Stability against breakup of t d d̄ K⁻

Four point charges move in continuous three-dimensional space, with H = Σ pᵢ²/2mᵢ + Σᵢ<ⱼ qᵢqⱼ/rᵢⱼ and ħ = 1. Particles 1 to 4 are t, d, d̄, K⁻, with charges +1, +1, −1, −1 and masses 26.58, 17.75, 17.75, 4.672 in muon masses, so that energies are in muonic hartree. Only Coulomb forces act, and nothing decays. E is the bottom of the spectrum, at zero total momentum. Labels such as 13 name groups of particles. Is there a bound state, and by how much?

All bounds are rounded outwards (lower ones down, upper ones up), with T and the required −V rounded up. Percentages come from the printed numbers and, except the first trial function's, are rounded down.

By the HVZ theorem the continuum starts at the lowest breakup into two fragments. A trial energy proves binding only against lower bounds on those. A fragment with no attraction counts as 0, and a pair with attraction −g/r and ν = 1/mᵢ + 1/mⱼ has −g²/(2ν). Triples are bounded below by a verified local energy (Barta) or by their pairs. Upper bounds come from Gaussians or from their own breakups. Rounded outwards:
13 (t d̄): g = 1, ν = 1/26.58 + 1/17.75, energy [−5.3214, −5.3213]
14 (t K⁻): g = 1, ν = 1/26.58 + 1/4.672, energy [−1.9868, −1.9867]
23 (d d̄): g = 1, ν = 1/17.75 + 1/17.75, energy −4.4375
24 (d K⁻): g = 1, ν = 1/17.75 + 1/4.672, energy [−1.8493, −1.8492]
123 (t d d̄): [−5.3613, −5.3255], at least 0.077% below its pair 13
124 (t d K⁻): [−2.0868, −2.0782], at least 4.6% below its pair 14
134 (t d̄ K⁻): [−5.3281, −5.3213], not shown to be below its pair 13
234 (d d̄ K⁻): [−4.4449, −4.4375], not shown to be below its pair 23

The breakups are:
fragments | their charges | energy
13 + 24 | 0, 0 | [−7.1707, −7.1705]
14 + 23 | 0, 0 | [−6.4243, −6.4242]
123 + 4 | +1, −1 | [−5.3613, −5.3255]
134 + 2 | −1, +1 | [−5.3281, −5.3213]
234 + 1 | −1, +1 | [−4.4449, −4.4375]
124 + 3 | +1, −1 | [−2.0868, −2.0782]
12 + 34 | +2, −2 | 0
The lowest is 13 + 24.

A first trial function is exp(−Σ aᵢⱼrᵢⱼ²), with a₁₃ = 32, a₁₄ = 0.030, a₂₃ = 0.15, a₂₄ = 3.8 and the rest zero. Its kinetic energy is (3/2)Σaν ≈ (3/2)(32 × 0.09396 + 0.030 × 0.2517 + 0.15 × 0.1127 + 3.8 × 0.2704) ≈ 6.09. Each ⟨1/r⟩ is √(8/(πΩ)), where Ω is the pair's resistance in a network of conductances aᵢⱼ: Ω₁₂ = 5.585, Ω₁₃ = 0.03123, Ω₁₄ = 5.759, Ω₂₃ = 5.564, Ω₂₄ = 0.2614, Ω₃₄ = 5.738. The potential energy is 0.6752 − 9.030 − 0.6650 − 0.6765 − 3.121 + 0.6662 ≈ −12.15. The total, about −6.06, is 15% short of −7.1707.

Sums of such Gaussians, with every aᵢⱼ locally optimized as a random search adds terms, under a growing cap on their widths, give in ball arithmetic the upper bounds U. Margins are relative, and rounded down.
Gaussians | U | margin below −7.1707 | seconds
1 | −6.06 | −15.5% | 0.07
3 | −6.93 | −3.36% | 0.3
8 | −7.14 | −0.429% | 0.7
20 | −7.1658 | −0.0684% | 1.6
60 | −7.1977 | 0.376% | 3.6
200 | −7.2036 | 0.458% | 13

U first passes −7.1707 with 60 Gaussians. The system is bound, by at least 0.0329. A separate splitting of H into triples gives E ≥ −7.992, so the binding energy is at most 0.822.

In the last trial state (⟨1/r⟩ is rounded so as to raise the energy, and ⟨r⟩ is uncertified):
pairs | qᵢqⱼ | ⟨1/r⟩ | ⟨r⟩ | ⟨r⟩ of the pair alone
12 | +1 | 2.4101 | 0.665 | –
13 | −1 | 9.7913 | 0.162 | 0.141
14 | −1 | 2.1961 | 0.741 | 0.377
23 | −1 | 3.2586 | 0.640 | 0.169
24 | −1 | 3.5812 | 0.415 | 0.406
34 | +1 | 2.0100 | 0.753 | –
Its potential energy is thus V ≤ −14.407, and its kinetic energy is found to be T ≤ 50.742/m₁ + 12.561/m₂ + 54.619/m₃ + 7.0543/m₄. For other masses the same state, best dilated, gives E ≤ −V²/(4T). That proves binding if it's below each breakup whose fragments don't have opposite charges, since a 1/r tail binds any that do. For example:
change | T | E ≤ | those breakups ≥ | verdict
m₁ × 0.8 | 7.6810 | −6.755 | −6.687 (13 + 24) | bound
m₁ × 1.25 | 6.8220 | −7.606 | −7.634 (13 + 24) | undecided
m₂ × 0.8 | 7.3807 | −7.030 | −7.080 (13 + 24) | undecided
m₂ × 1.25 | 7.0622 | −7.347 | −7.252 (13 + 24) | bound
m₃ × 0.8 | 7.9731 | −6.508 | −6.477 (13 + 24) | bound
m₃ × 1.25 | 6.5884 | −7.876 | −7.896 (13 + 24) | undecided
m₄ × 0.8 | 7.5813 | −6.844 | −6.866 (13 + 24) | undecided
m₄ × 1.25 | 6.9018 | −7.518 | −7.519 (13 + 24) | undecided
At the original masses it's enough that −V ≥ 14.375 > √(4 × 7.2038 × 7.1707). The repulsions add up to at most 4.421 and can only raise thresholds, so they could all be 0.72% stronger.

Suppose that only one level of the trial state's symmetry lay below ρ = −7.1707, which isn't proved. With the state's variance of 1.98 and ρ − U ≥ 0.0329, Temple's inequality would give E ≥ −7.20367 − 1.98/0.0329 ≥ −67.4, no better than −7.992. A further calculation, which weights the residual by the inverse kinetic energy (Lehmann and Goerisch), would give −7.354. Without the hypothesis, this shows only that some level lies between that value and ρ.